Temple and Schur bounds for Cu₃Fe₂ as a four-armed star

Sites 1, 3, 4 are Cu²⁺ (s = 1/2); sites 2, 5 are Fe³⁺ (s = 5/2). H = Σ J Sᵢ·Sⱼ over 4 bonds (model values, cm⁻¹):
J = 24 on 1–2
J = 20 on 1–5
J = −10 on 1–3, 1–4
Bound E(S), the lowest energy of total spin S, and find the ground state's spin.

Bounds are rounded outwards (lower ones down, upper ones up), and the squared elements w and the terms of Schur's sum are rounded up. Errors and differences come from the printed numbers.

With S(…) summing spins, H is H₀ = 20 S₁·S(2,5) plus V = 4 S₁·S₂ − 10 S₁·S₃ − 10 S₁·S₄. If S(2,5), S(1,2,5) and S(1,2,4,5) have spins a, b and c, H₀ has Kambe's levels ε = −10 a(a+1) + 10 b(b+1) − 7.5. Piece by piece,
  4 S₁·S₂ ≥ −4×(1/2)×(5/2 + 1) = −7
  −10 S₁·S₃ ≥ −10×(1/2)×(1/2) = −2.5
  −10 S₁·S₄ ≥ −10×(1/2)×(1/2) = −2.5
So V ≥ −7 − 2.5 − 2.5 = −12.

By Weyl, a sector's nth level is at least its nth ε − 12; ρ is this bound for n = 2. Its first Kambe state has ⟨H⟩ = η ≥ E, where each bond of V adds J × projection factors × the dot product of the groups it joins. V's squared elements w to other states follow from 6j symbols, and only nonzero ones are listed. Temple gives E ≥ η − Σw/(ρ − η) if η < ρ. The Schur complement gives E ≥ L if L < ρ and Σ w/(ε − 12 − L) ≤ η − L.

S = 7/2, 8 multiplets: (a, b, c) = (5, 9/2, 4) at ε = −60, (4, 7/2, 3) at −50, (4, 7/2, 4) at −50, (3, 5/2, 3) at −40, …
  η = −60 + 4×(1/2)×(−3) − 10×(−1/10)×(−5/2) − 10×(−1/11)×(−11/4) = −71, and ρ = −62.
  To (4, 9/2, 4) at 40: w = 4²×11/16 = 11
  Temple: E ≥ −71 − 11/9 ≥ −72.2223, worse than Weyl's −72.
  Schur: L = −71.111 works, as 11/99.111 ≤ 0.11099 ≤ 0.111.

S = 9/2, 7 multiplets: (a, b, c) = (5, 9/2, 4) at ε = −60, (5, 9/2, 5) at −60, (4, 7/2, 4) at −50, (3, 7/2, 4) at 30, …
  η = −60 + 4×(1/2)×(−3) − 10×(−1/10)×2 − 10×(−1/11)×(−11/4) = −66.5. The lowest ε is degenerate, so Weyl's E ≥ −72 stands.

S = 11/2, 4 multiplets: (a, b, c) = (5, 9/2, 5) at ε = −60, (4, 9/2, 5) at 40, (5, 11/2, 5) at 50, (5, 11/2, 6) at 50.
  η = −60 + 4×(1/2)×(−3) − 10×(−9/110)×(5/2) − 10×(−1/11)×(9/4) = −681/11, between −61.909091 and −61.90909, and ρ = 28.
  To (4, 9/2, 5) at 40: w = 4²×11/16 = 11
  To (5, 11/2, 5) at 50: w = (−10 − 12×10)²×5/2904 < 29.098
  To (5, 11/2, 6) at 50: w = 10²×65/264 < 24.622
  Temple: E ≥ −61.909091 − 64.72/89.90909 ≥ −62.6290.
  Schur: L = −62.5648 works, as 11/90.5648 + 29.098/100.5648 + 24.622/100.5648 ≤ 0.12146 + 0.289346 + 0.244838 = 0.655644 ≤ 0.655709.

Diagonalization certifies −71.09300 ≤ E(7/2) ≤ −71.09299. Errors from that upper end, relative to η − E ≈ −71 + 71.09299 = 0.09299, with Schur and Ritz keeping the lowest Kambe states exactly:
  Weyl: ≥ −72 (975%)
  Temple: ≥ −72.2223 (1214%)
  1 state: ≥ −71.111 (19%), ≤ −71 (100%)
  3 states: ≥ −71.1144 (23%), ≤ −71.0000 (100%)
  5 states: ≥ −71.1144 (23%), ≤ −71.0000 (100%)
  7 states: ≥ −71.1144 (23%), ≤ −71.0000 (100%)
Schur's bound holds at every size, but need not rise with it.
Second-order perturbation theory, −71 − 11/100 ≈ −71.1100, is too low by 18% of η − E.

For other spins Weyl gives E(5/2) ≥ −62 from (4, 7/2, 3), E(3/2) ≥ −52 from (3, 5/2, 2), E(1/2) ≥ −42 from (2, 3/2, 1), and no less for the rest. That leaves S = 7/2 and 9/2 open. With every sector diagonalized, E(7/2) ≤ −71.09299 and any other spin has E ≥ −67.35787, so 7/2 is lowest, by at least 3.73512 cm⁻¹.